Seven quantum particles joined as a network of 8 bonds: bounds from springs

Seven distinguishable particles of mass 1 move in the three-dimensional continuum at zero total momentum. They are bonded along 17, 23, 27, 34, 37, 56, 57, 67, and H = Σpᵢ²/2mᵢ + Σ_bonds v(r), with ħ = 1. Bound the ground-state energy E for v = −1/r and v = r.

Bounds are rounded outwards (lower ones down, upper ones up), and the constants in their formulas in the safe direction. Percentages come from the printed numbers.

If the kinetic energy is at least Σap², with each p conjugate to its bond, then E is at least the sum of the lowest levels e(a) of ap² + v. The naive split divides each particle's 1/2m equally among its bonds. Any springs kr²/2 on the bonds give a split that wastes nothing: if their ground state has ⟨r²⟩ = (3/2)D on a bond, then a = kD²/2 and p = Σₗ⟨rₗ·r⟩pₗ/⟨r²⟩ (optimized Hall–Post). In the tables D, a and e are rounded down in turn, and sums count each bond of a row. For k = 1 the normal modes' z = ω² solve (z − 1)(z − 3)(z⁴ − 12z³ + 45z² − 58z + 21) = 0, and are 0.5961, 1, 1.520, 3, 3.827, 6.057, so Σω = ΣD ≈ 9.154.
bonds | naive a | D | a
17 | 1/2 + 1/10 = 3/5 | 1.287968 | 0.829430
23 | 1/4 + 1/6 = 5/12 | 1.121425 | 0.628797
27 | 1/4 + 1/10 = 7/20 | 1.077353 | 0.580344
34 | 1/6 + 1/2 = 2/3 | 1.325184 | 0.878056
37 | 1/6 + 1/10 = 4/15 | 1.034382 | 0.534973
56 | 1/4 + 1/4 = 1/2 | 1.154700 | 0.666666
57, 67 | 1/4 + 1/10 = 7/20 | 1.076643 | 0.579580

For v = −1/r, scaling gives e(a) = −0.25/a. The best springs obey k ∝ 1/D^(3/2), solved by iteration (0.05 s) and rounded.
bond | naive e | e at k = 1 | tuned k | D | a | e
17 | −0.4167 | −0.3015 | 0.43 | 1.9044 | 0.7797 | −0.3207
23 | −0.6000 | −0.3976 | 0.86 | 1.1988 | 0.6179 | −0.4046
27 | −0.7143 | −0.4308 | 0.95 | 1.1212 | 0.5971 | −0.4187
34 | −0.3750 | −0.2848 | 0.36 | 2.1342 | 0.8198 | −0.3050
37 | −0.9375 | −0.4674 | 1 | 1.0820 | 0.5853 | −0.4272
56 | −0.5000 | −0.3751 | 0.79 | 1.2649 | 0.6319 | −0.3957
57 (×2) | −0.7143 | −0.4314 | 0.92 | 1.1446 | 0.6026 | −0.4149
Summing over bonds gives E ≥ −4.9721 (naive), −3.1200 (k = 1) and −3.1017 (tuned k). Parabolas α + 0.0545 kr²/2 that touch v lie above it, so envelope theory gives Σα + (3/2)Σω ≤ −4.1343 + 11.8064 × √0.0545, and E ≤ −1.3780. A Gaussian with variances sD has ⟨H⟩ ≤ 2.9516/s − 5.5745/√s, so E ≤ −2.6320 at s = 1.12. Write it as exp(−ρ²/4s). Any function of this hyperradius ρ sees at most −0.65592∇² − 22.648/ρ in 18 dimensions, the operator that reproduces those terms, so E ≤ −2.7058.
Thus −3.1017 ≤ E ≤ −2.7058. Relative to the best upper bound, the three splits fall short by 84%, 15% and 15%, and the envelope misses by 49%. Tuning the springs closes 4% of the gap left at k = 1.

For v = r, scaling gives e(a) ≥ 2.3381 a^(1/3). The best springs obey k ∝ 1/√D, solved by iteration (0.06 s) and rounded.
bond | naive e | e at k = 1 | tuned k | D | a | e
17 | 1.972 | 2.19679 | 0.87 | 1.374220 | 0.821489 | 2.18976
23 | 1.746 | 2.00308 | 0.96 | 1.141057 | 0.624965 | 1.99901
27 | 1.647 | 1.95025 | 0.98 | 1.090420 | 0.582617 | 1.95279
34 | 2.042 | 2.23891 | 0.86 | 1.422716 | 0.870371 | 2.23236
37 | 1.504 | 1.89804 | 1 | 1.044842 | 0.545847 | 1.91082
56 | 1.855 | 2.04251 | 0.94 | 1.182624 | 0.657341 | 2.03294
57 (×2) | 1.647 | 1.94939 | 0.98 | 1.092842 | 0.585208 | 1.95568
Summing over bonds gives E ≥ 14.060 (naive), 16.22836 (k = 1) and 16.22904 (tuned k). Parabolas α + 0.74 kr²/2 that touch v lie above it, so envelope theory gives Σα + (3/2)Σω ≤ 5.730 + 13.323 × √0.74, and E ≤ 17.191. A Gaussian with variances sD has ⟨H⟩ ≤ 3.3307/s + 13.848 √s, so E ≤ 16.276 at s = 0.614. Functions of its hyperradius see at most −0.74016∇² + 3.3097 ρ in 18 dimensions, so E ≤ 16.266.
Thus 16.22904 ≤ E ≤ 16.266. Relative to the best upper bound, the three splits fall short by 14%, 0.23% and 0.23%, and the envelope misses by 5.7%. Tuning the springs closes 2% of the gap left at k = 1.